Gap of a frustration-free condensate with 4 modes

N bosons with annihilators a, b, c, d have the Hamiltonian H/N, where H = B₁†B₁ + B₂†B₂ + B₃†B₃ + B₄†B₄ + B₅†B₅ + B₆†B₆ + B₇†B₇ and
B₁ = 2a² − ab
B₂ = 4a² − b²
B₃ = 2ab − b²
B₄ = 2ac − bc
B₅ = 2ad − bd
B₆ = ad − 2c²
B₇ = bd − 4c²
Bound the least nonzero level Δ as N → ∞.

All bounds are rounded outwards (lower ones down, upper ones up).

H is a sum of positive terms hᵢⱼ, one for each pair of particles. On monomials in the creation operators it acts by differentiation, and is an integer matrix. It conserves n(c) + 2n(d). Two particles: H = [[40,−2,−8], [−4,5,−4], [−8,−2,4]] on a²,ab,b²; H = [[4,−2], [−2,1]] on ac,bc; H = [[5,−2,−4], [−2,2,−8], [−2,−4,40]] on ad,bd,c²; and H = 0 on any other pair. So a pair term has norm at most 41.828.

Upper bounds. A condensate φ on which every B vanishes has zero energy. Move one boson to an eigenvector of the weighted sum of ∇B∇Bᵀ/|φ|². That state is an eigenstate of H/N up to an error of order 1/√N, so each nonzero eigenvalue x is at least Δ. A search for condensates with low x gave these examples. By amplitudes a:b:c:d,
0:0:0:1 has [[5,−2,0,0], [−2,2,0,0], [0,0,0,0], [0,0,0,0]], x²(x − 1)(x − 6) = 0, so Δ ≤ 1.
1:2:0:0 has [[84,−42,0,0], [−42,21,0,0], [0,0,0,0], [0,0,0,5]]/5, x²(x − 1)(x − 21) = 0, so Δ ≤ 1.
18:36:3:1 has [[27257,−13628,−12,18], [−13628,6815,−24,36], [−12,−24,720,−1080], [18,36,−1080,1620]]/1630, x²(1630x − 2341)(1630x − 34071) = 0, so Δ ≤ 1.437.
1:2:1:2 has [[108,−52,−8,2], [−52,30,−16,4], [−8,−16,80,−20], [2,4,−20,5]]/10, x²(10x − 89)(5x − 67) = 0, so Δ ≤ 89/10.
1:2:2:8 has [[420,−178,−64,8], [−178,153,−128,16], [−64,−128,320,−40], [8,16,−40,5]]/73, x²(73x − 389)(73x − 509) = 0, so Δ ≤ 389/73.

Lower bounds. H² sums products of pair terms that coincide (≥ 0), share one particle (T) or are disjoint (R ≥ 0). If T + tR ≥ κH for n particles and some fixed t, averaging over the n-subsets of N particles gives T + tR(n − 3)/(N − 3) ≥ κH(N − 2)/(n − 2). For large N the left side is at most H², so Δ ≥ κ/(n − 2). For n = 3, κ is the least generalized eigenvalue away from the zero mode. On the classes of connected states on which H acts:
a³,a²b,ab²,b³: H = [[120,−4,−8,0], [−12,50,−8,−24], [−24,−8,14,−12], [0,−8,−4,12]], T = [[9624,−468,−696,192], [−1404,1050,−168,−360], [−2088,−168,330,−108], [192,−120,−36,120]], 7κ³ − 776κ² + 18417κ − 107640 = 0, κ = 8.942
a²c,abc,b²c: H = [[48,−4,−8], [−8,10,−8], [−8,−4,6]], T = [[688,−116,−56], [−232,98,−40], [−56,−20,34]], 7κ² − 152κ + 633 = 0, κ = (76 − √1345)/7
a²d,abd,ac²,b²d,bc²: H = [[50,−4,−4,−8,0], [−8,12,−8,−8,−4], [−4,−4,48,0,−4], [−8,−4,0,8,−8], [0,−2,−4,−8,42]], T = [[866,−128,−196,−88,96], [−256,130,−104,−64,44], [−196,−52,688,96,−324], [−88,−32,96,56,−56], [96,22,−324,−56,202]], (κ − 1)(250κ³ − 10553κ² + 134804κ − 481701) = 0, κ = 1
acd,bcd,c³: H = [[9,−4,−12], [−4,3,−24], [−2,−4,120]], T = [[64,8,−960], [8,76,−1920], [−160,−320,9600]], (11κ − 60)(κ − 80) = 0, κ = 60/11
ad²,bd²,c²d: H = [[10,−4,−4], [−4,4,−8], [−4,−8,40]], T = [[58,−28,−4], [−28,16,−8], [−4,−8,40]], (κ − 1)(κ − 6) = 0, κ = 1
So Δ ≥ 1.

Lower bounds on Δ as n grows. Knabe's version uses only the n-particle gap ε and the pair term's norm, and the other columns are κ/(n − 2):
n | largest matrix | gap ε of H ≥ | Knabe (ε − 41.828)/(n − 2) | t = 0 | t = 1 | t = 100 | seconds
3 | 5 | 11 | none | 1 | 1 | 1 | 0.06
4 | 7 | 17 | none | 1 | 1 | 1 | 0.07
5 | 9 | 23 | none | 1 | 1 | 1 | 0.09
7 | 15 | 35 | none | 1 | 1 | 1 | 0.1
10 | 26 | 49 | 0.8965 | 1 | 1 | 1 | 0.3
15 | 51 | 54 | 0.936 | 1 | 1 | 1 | 0.9
25 | 126 | 64 | 0.964 | 1 | 1 | 1 | 15

So Δ = 1 exactly. A worst state (uncertified) at n = 25, t = 100 has mean composition 19:75:5:1%, against 20:80:0:0% for the nearest tied best condensate above.